Bose–Hubbard model on the face-centred cubic lattice at filling 2/3

Each site of the infinite face-centred cubic lattice holds any number of bosons, n = b†b. A site has 12 neighbours.
H = −Σ_⟨ij⟩ K_ij + Σ u_i, with K_ij = b_i†b_j + h.c. and u = 20n(n − 1).
Bound e, the lowest energy per site at mean density ⟨n⟩ = 2/3.

Bounds and percentage ranges are rounded outwards (lower ends down, upper ends up). Gaps and other percentages come from the printed numbers.

Anderson's bound writes H as a sum of overlapping cluster Hamiltonians h, each at least its lowest level. A chemical potential handles the density: replacing u by v = u − 0.76n shifts e by −38/75. Each h conserves N = Σ n, so small N can be diagonalized (levels at or near the minimum are rounded down, to certified floors). For the tail of large N, h is bounded by a sum of one-site floors, since ±K_ij ≤ n_i + n_j.
A bond has h = −K₁₂ + (1/12)(v₁ + v₂). On |1, 1⟩, |2, 0⟩ (symmetrized) it is [−19/150, −2; −2, 481/150]. For N = 0…2 the lowest levels are 0, −1.0634, −1.0635. For whole n the floor is (5/3)n² − 2.73n ≥ 2n − 919/300 on each end, so h ≥ 2N − 919/150, which is at least −0.1267 from N = 3 on. So e ≥ 38/75 + 6 × (−1.0635) ≥ −5.875.

For the star of bonds around a site, let h be 0.52u − 0.32n at the centre, plus the mean of 0.48u + 0.06n − 6K over its 12 neighbours. For N = 0…11 the lowest levels are 0, −1.897, −2.713, −3.304, −3.755, −4.1, −4.354, −4.522, −4.6075, −4.607, −4.514, −4.315, and none is below −3.988 from there to N = 19. For whole n the floor is 10.4n² − 16.72n ≥ 1.1n − 7.42 on the centre and 0.8n² − 1.295n ≥ 1.1n − 1.595 on each of 12 tips, so h ≥ 1.1N − 26.56, which is at least −4.56 from N = 20 on. The stars add up to H with u replaced by u − 0.26n, so e ≥ 13/75 − 4.6075 ≥ −4.435.

Trial states bound e from above. The best Gutzwiller product of one-site states that was found has probabilities P(0), P(1), … ≈ 0.371, 0.592, 0.036, 0.001, <0.001, … with |⟨b⟩| = 0.68. From its unrounded amplitudes, on-site energy 1.5139 and hopping −5.6076 give e ≤ −4.093. Products of clusters of 2 sites, holding 1/12 of the bonds, give −4.100. Those of 3 sites, holding 1/6 of the bonds, give −4.108. Those of 4 sites, holding 1/4 of the bonds, give −4.116.

In the table, a cluster's bonds first have equal weights within a class, each with its share of its ends. Then each u, n and bond gets its own weight. The chemical potential is optimized for every entry. Sectors up to the listed N are certified one by one, on symmetric states, which hold the lowest level by Perron–Frobenius. A 4-clique is four mutually bonded sites, and also counts as two triangles on one bond. Gaps from the reweighted bounds to −4.116 are relative to T = 5.62, the size of the hopping energy in the cluster product.
clusters | sites | N ≤ | states in the largest sector | e ≥ (equal) | e ≥ (reweighted) | gap | seconds
bonds | 2 | 24 | 13 | −5.874 | −5.874 | 31% | 0.07
triangles | 3 | 5 | 5 | −5.683 | −5.683 | 28% | 0.03
4-cliques | 4 | 7 | 11 | −5.067 | −5.067 | 17% | 0.05
two triangles on one bond | 4, 4, 4 | 7 | 40 | −5.091 | −5.067 | 17% | 0.5
stars | 13 | 22 | 4224 | −4.437 | −4.434 | 5.7% | 2

For the stars, leaving the weights of n or of u unoptimized gives −4.437 or −4.436. With all weights free, also making equivalent sites agree on every P(n) up to n = 4 adds nothing visible. At the reweighted optimum (−4.434) the 13-site cluster has N = 8 and 9 with weights 0.33 and 0.67, and P(n) ≈ 0.368, 0.598, 0.034, <0.001, … on a site of degree 12, against 0.370, 0.593, 0.036, 0.001, <0.001, … in the cluster product. Thus −4.434 ≤ e ≤ −4.116, and the Gutzwiller bound is too high by 0.40% to 6.1% of T.

With the hopping scaled by s, using reweighted stars:
s | e ≥ | Gutzwiller e ≤ | its largest |⟨b⟩|
1/4 | −0.829 | −0.740 | 0.52
1/2 | −1.848 | −1.656 | 0.58
3/4 | −3.054 | −2.777 | 0.64
5/4 | −5.954 | −5.565 | 0.72
3/2 | −7.576 | −7.149 | 0.74
2 | −11.022 | −10.538 | 0.76
As e is concave in s, the true hopping energy at s = 1 is at least (−11.022 + 4.116)/1 = −6.906 and at most (−4.116 + 1.848)/0.5 = −4.536.